Weighted clusters for the spin-1/2 Heisenberg model in a field on the J₁–J₂–J₃ triangular lattice, J = (1, 0.2, 0.8), h = 3

Spins 1/2 sit on the infinite J₁–J₂–J₃ triangular lattice. Its 2D cell has one site (A), and A(1,0) is A shifted by (1,0) cells. Each cell's nine bonds form three symmetry classes:
class 1, J₁ = 1: A–A(1,0), A–A(0,1), A–A(1,−1) (first neighbours, making a connected net)
class 2, J₂ = 0.2: A–A(1,1), A–A(2,−1), A–A(1,−2) (second neighbours, making separate nets)
class 3, J₃ = 0.8: A–A(2,0), A–A(0,2), A–A(2,−2) (third neighbours, making separate nets)
H = Σ J Sᵢ·Sⱼ − h Σ Sᶻᵢ counts each bond once, with h = 3 and ħ = 1. Bound the ground-state energy per site, e.

Bounds are rounded outwards (lower ones down, upper ones up), and a tiny safety margin can shift even round values. Gaps and percentages come from the printed numbers.

Let c₁, c₂, c₃ be the means of ⟨S·S⟩ over each class and m that of ⟨Sᶻ⟩ over the sites. Then e = 3c₁ + 0.6 c₂ + 2.4 c₃ − 3m. Let each bond take the field 0.25 |J| from each end. One bond splits by its total Sᶻ, with levels −0.75, 0.25, 0, 0.5 in class 1; −0.15, 0.05, 0, 0.1 in class 2; −0.6, 0.2, 0, 0.4 in class 3. Term by term, e ≥ −3 × 0.75 − 3 × 0.15 − 3 × 0.6 = −4.5000.

Any state bounds e from above. These repeat a unit along the given cell vectors, perhaps with commuting or disjoint gates on top, so that interval arithmetic can evaluate them on the infinite lattice.
optimized unit | repeated by | e ≤
three unentangled spins | (1,1) (1,−2) | −0.8027
three spins with 27 commuting gates exp(−iθSᶻSᶻ), one a bond, in local axes | (1,1) (1,−2) | −0.9325
one 15-site cluster | (3,−3) (1,4) | −0.9023
one 16-site and one 2-site cluster joined by four 4-site gates | (4,−2) (1,4) | −0.9299

For Anderson's cluster bound, spread one cell's total couplings, 3 for c₁, 0.6 for c₂, 2.4 for c₃ and −3 for m, over the matching terms in a cluster, to make an operator W. Averaged over its symmetry copies, ⟨W⟩ = e in the ground state, so e ≥ λ for its lowest eigenvalue λ. The weights can be tuned, and other terms added with weights that cancel over equivalent places, since neither changes that average. These are six of 50 clusters tried with tuned weights, each the best trade-off of bound and simplicity in its size range, except V, picked as a weaker contrast:
I, a 5-site simplex: A, A(1,0), A(−1,0), A(0,−1), A(1,−2)
II, a 6-site simplex with one of its 30 neighbours: A, A(1,0), A(−1,0), A(0,−1), A(1,−1), A(1,−2), A(−1,−2)
III, a 5-site simplex with four of its 30 neighbours: A, A(1,0), A(−1,0), A(0,1), A(0,−1), A(1,−1), A(−1,1), A(1,1), A(−1,−1)
IV, a 5-site simplex with seven of its 28 neighbours: A, A(1,0), A(−1,0), A(0,−1), A(1,−1), A(1,−2), A(0,1), A(−1,1), A(−1,−1), A(2,−1), A(1,1), A(−2,1)
V, a 6-site simplex with six of its 31 neighbours: A, A(0,1), A(2,0), A(1,1), A(1,−1), A(2,−1), A(0,−1), A(−1,1), A(0,2), A(2,1), A(3,−1), A(2,−2)
VI, A with twelve of its 18 neighbours: A, A(1,0), A(−1,0), A(0,1), A(0,−1), A(1,−1), A(−1,1), A(1,1), A(−1,−1), A(2,−1), A(−2,1), A(1,−2), A(−1,2)

The table has certified lower bounds on e, with the number of free weights in brackets. The gap is from a row's best bound to the best trial state's energy, relative to that energy's magnitude, 0.9325.
cluster | sites | bonds by class | equal weights | tuned weights | added pair terms | added three-site terms | gap | seconds
I | 5 | 5+2+3 | −1.5001 | −1.3961 (5) | −1.3391 (11) | −1.2990 (19) | 39% | 0.3
II | 7 | 9+4+5 | −1.3830 | −1.2267 (12) | −1.2197 (28) | −1.1757 (67) | 26% | 0.8
III | 9 | 16+8+7 | −1.3670 | −1.1658 (11) | −1.1589 (27) | −1.1255 (83) | 21% | 4
IV | 12 | 22+15+13 | −1.2840 | −1.1048 (30) | −1.0990 (90) | not run | 18% | 12
V | 12 | 18+12+15 | −1.2846 | −1.1172 (4) | −1.1136 (10) | −1.0972 (32) | 18% | 6
VI | 13 | 24+18+15 | −1.2918 | −1.0910 (7) | −1.0872 (17) | not run | 17% | 6
On VI, tuned weights close 56% of the gap from −1.2918 and added pair terms 1.1%.

Number the sites of V from 1 to 12. Each row's terms share its weight evenly.
for | terms | equal weight | mean in a ground state of that W | tuned weight
c₁ | 1–2, 1–5, 2–4, 3–4, 3–6, 5–6 | 1 | −0.285 | 1.172
c₁ | 1–7, 1–8, 2–8, 2–9, 3–10, 3–11, 4–9, 4–10, 5–7, 5–12, 6–11, 6–12 | 2 | −0.129 | 1.828
c₂ | 1–4, 1–6, 2–3, 2–5, 3–5, 4–6 | 0.3 | 0.224 | 0.135
c₂ | 7–8, 7–12, 8–9, 9–10, 10–11, 11–12 | 0.3 | 0.237 | 0.465
c₃ | 1–3, 2–6, 4–5 | 0.48 | −0.293 | 0.559
c₃ | 1–9, 1–12, 2–7, 2–10, 3–9, 3–12, 4–8, 4–11, 5–8, 5–11, 6–7, 6–10 | 1.92 | −0.124 | 1.841
m | 1, 2, 3, 4, 5, 6 | −1.5 | −0.093 | −1.987
m | 7, 8, 9, 10, 11, 12 | −1.5 | 0.426 | −1.013
Equal weights let m be −0.093 on site 1 but 0.426 on the equivalent site 7. Tuning gives these two terms the weights −0.33 and −0.17, and both means become 0.144 in a mixture of the tuned W's lowest states. For total Sᶻ = 1, 2, 3, 4, 5, W's lowest levels are −1.1169, −1.1172, −1.1173, −0.9220, −0.5516, and no other sector goes below the least of them. With these rounded weights, interval Cholesky factorization proves W ≥ −1.1174, so e ≥ −1.1174. The table's −1.1172 comes from a separate certificate, with the weights tuned to seven decimals.

That optimum still tells apart operators that the lattice makes equivalent. Added terms equalize the set below, the best of up to four tried, using one of the six further free weights.
added terms | mean beforehand | weight
Sᶻ₁Sᶻ₃, Sᶻ₂Sᶻ₆, Sᶻ₄Sᶻ₅ | −0.031 | 0.207
Sᶻ₁Sᶻ₉, Sᶻ₁Sᶻ₁₂, Sᶻ₂Sᶻ₁₀, Sᶻ₄Sᶻ₁₁, Sᶻ₅Sᶻ₁₁, Sᶻ₆Sᶻ₁₀, Sᶻ₂Sᶻ₇, Sᶻ₆Sᶻ₇, Sᶻ₄Sᶻ₈, Sᶻ₅Sᶻ₈, Sᶻ₃Sᶻ₉, Sᶻ₃Sᶻ₁₂ | −0.061 | −0.207
The eight earlier weights are now 1.217, 1.783, 0.144, 0.456, 0.53, 1.87, −2.081, −0.919. With this rounding, W ≥ −1.1138, so e ≥ −1.1138, a gain of 0.0036. The table's −1.1136 comes from a separate certificate, with all ten free weights tuned to seven decimals.

The best lower bound is the table's entry for VI with added pair terms, whose certificate isn't printed. So −1.0872 ≤ e ≤ −0.9325, which is 0.1298 to 0.2845 below the unentangled state's −0.8027.
uncertified mean | optimum of cluster VI | best trial state | difference × coefficient in e
c₁ | −0.1126 | −0.1079 | 0.0141
c₂ | 0.2062 | 0.2307 | 0.0147
c₃ | −0.1656 | −0.1037 | 0.1486
m | 0.1585 | 0.1661 | −0.0228
The last column adds up to 0.1546, which differs from cluster VI's gap of 0.1547 owing to rounding.

Retuning cluster IV, without added terms, at other values of h gives these bounds, beside its uncertified means:
h | e ≥ | c₁ | c₂ | c₃ | m
0 | −0.8696 | −0.17 | 0.19 | −0.20 | 0.00
1 | −0.9054 | −0.16 | 0.20 | −0.20 | 0.06
2 | −0.9820 | −0.15 | 0.20 | −0.19 | 0.10
4 | −1.2787 | −0.10 | 0.21 | −0.15 | 0.19
5 | −1.4937 | −0.06 | 0.21 | −0.10 | 0.24
7 | −2.1098 | 0.07 | 0.24 | 0.06 | 0.37
Used as a trial state at another h, the original ground state has energy e + (−m)(h − 3), which can't be below that row's bound. Since e ≤ −0.9325, h = 5 gives m ≤ (−1.4937 + 0.9325)/(−2) ≤ 0.281 and h = 0 gives m ≥ (−0.8696 + 0.9325)/3 ≥ 0.020.